Ground state of 7 particles with the Coulomb repulsion 1/r on a sphere under gravity

7 identical classical particles lie on the sphere ρ² + z² = 1, each with the energy U = 5(1 + z) (ρ is the distance from the z axis). Each of the 21 pairs adds v = 1/r, with r the straight-line distance. Enclose the lowest energy E₀ over all configurations.

Bounds, including the cost of any other n, are rounded outwards (lower ones down, upper ones up). Gaps come from the printed bounds.

The tangent in r² at r = 1.53 gives v ≥ 0.98039 − 0.13961r² (rounded outwards). All points lie in a ball of squared radius 1, so Σ_pairs r² ≤ 49, while U ≥ 0, and E₀ ≥ 13.7.

The best of 600 numerical descents (point group C6v), with its particles grouped by place on the meridian, and with distances and energies from the unrounded positions:
particles | ρ | z | azimuths φ (°) | nearest r | ΣU | Σv within
6 | 0.737 | −0.676 | 0 60 120 180 240 300 | 0.737 | 9.724919 | 14.875615
1 | 0 | −1 | – | 0.805 | 0 | 0
Pairs between rows add 7.451675. The total, verified and rounded up, gives E₀ ≤ 32.0523.

Let K(x, x′) = Σ_m K_m(s, s′) cos m(φ − φ′), s being the place on the meridian. If each K_m is a positive semidefinite form in a few functions of s, then Σ_ij K, with i = j included, is a sum of squares. Subtracting it and sharing the one-body terms among the pairs gives E₀ ≥ 21 min [v − 2K(x, x′) + W(x) + W(x′)] with W = [U − K(x, x)]/6. With functions adapted to the trial configuration above, a semidefinite program picks K at sampled positions, and the minimum is then bounded rigorously on small cells that cover all positions. Its dual, the relaxed optimum, is a pair distribution that no configuration need have. The table gives its (uncertified) particle count and mean z in zones cut midway between the rows above. Gaps are relative to 7a|v′(a)| = 9.50, with a = 0.737 the median nearest distance.
functions for m = 0, 1, … | relaxed optimum | lower bound | gap | seconds
3 1 | 6.99 at −0.75, 0.01 at −0.99 | 29.53 | 27% | 6.0
4 2 1 | 6.4 at −0.71, 0.6 at −1 | 31.175 | 9.2% | 6.3
6 4 2 2 | 6 at −0.68, 1 at −1 | 31.920 | 1.4% | 8.4
8 6 4 3 3 1 | 6 at −0.68, 1 at −1 | 32.0469 | 0.057% | 9.0

A harmonic costs nothing on a thin ring where its own sum vanishes. On the trial's largest row, the unrounded angles give Σ_ij cos m(φ − φ′) = 0 for m = 1 to 5. Most of the best kernel's gap of 0.0054 is lost in passing from sampled positions to whole cells.

The number n of particles with z > cos(7π/8) ≈ −0.924 is 6 in the trial and 6 in the best kernel's relaxed optimum. Once n is fixed, pairs with two, one or no particles there can have separate minima. For n = 6 a new kernel gives 15 × 1.5276 + 6 × 1.5218108 ≥ 32.0448. One more kernel is made for n = 0 to 5 together and one for n = 7 (22 s in all), and each n takes the best bound from any kernel, the earlier ones included:
n | E, at least
0 to 3 | 32.4268
4 | 32.2799
5 | 32.1391
6 | 32.0469
7 | 32.1440
Every ground state thus has n = 6, and any other n costs at least 0.086 more. In all, 32.0469 ≤ E₀ ≤ 32.0523, a gap of 0.057% against the tangent's 193%.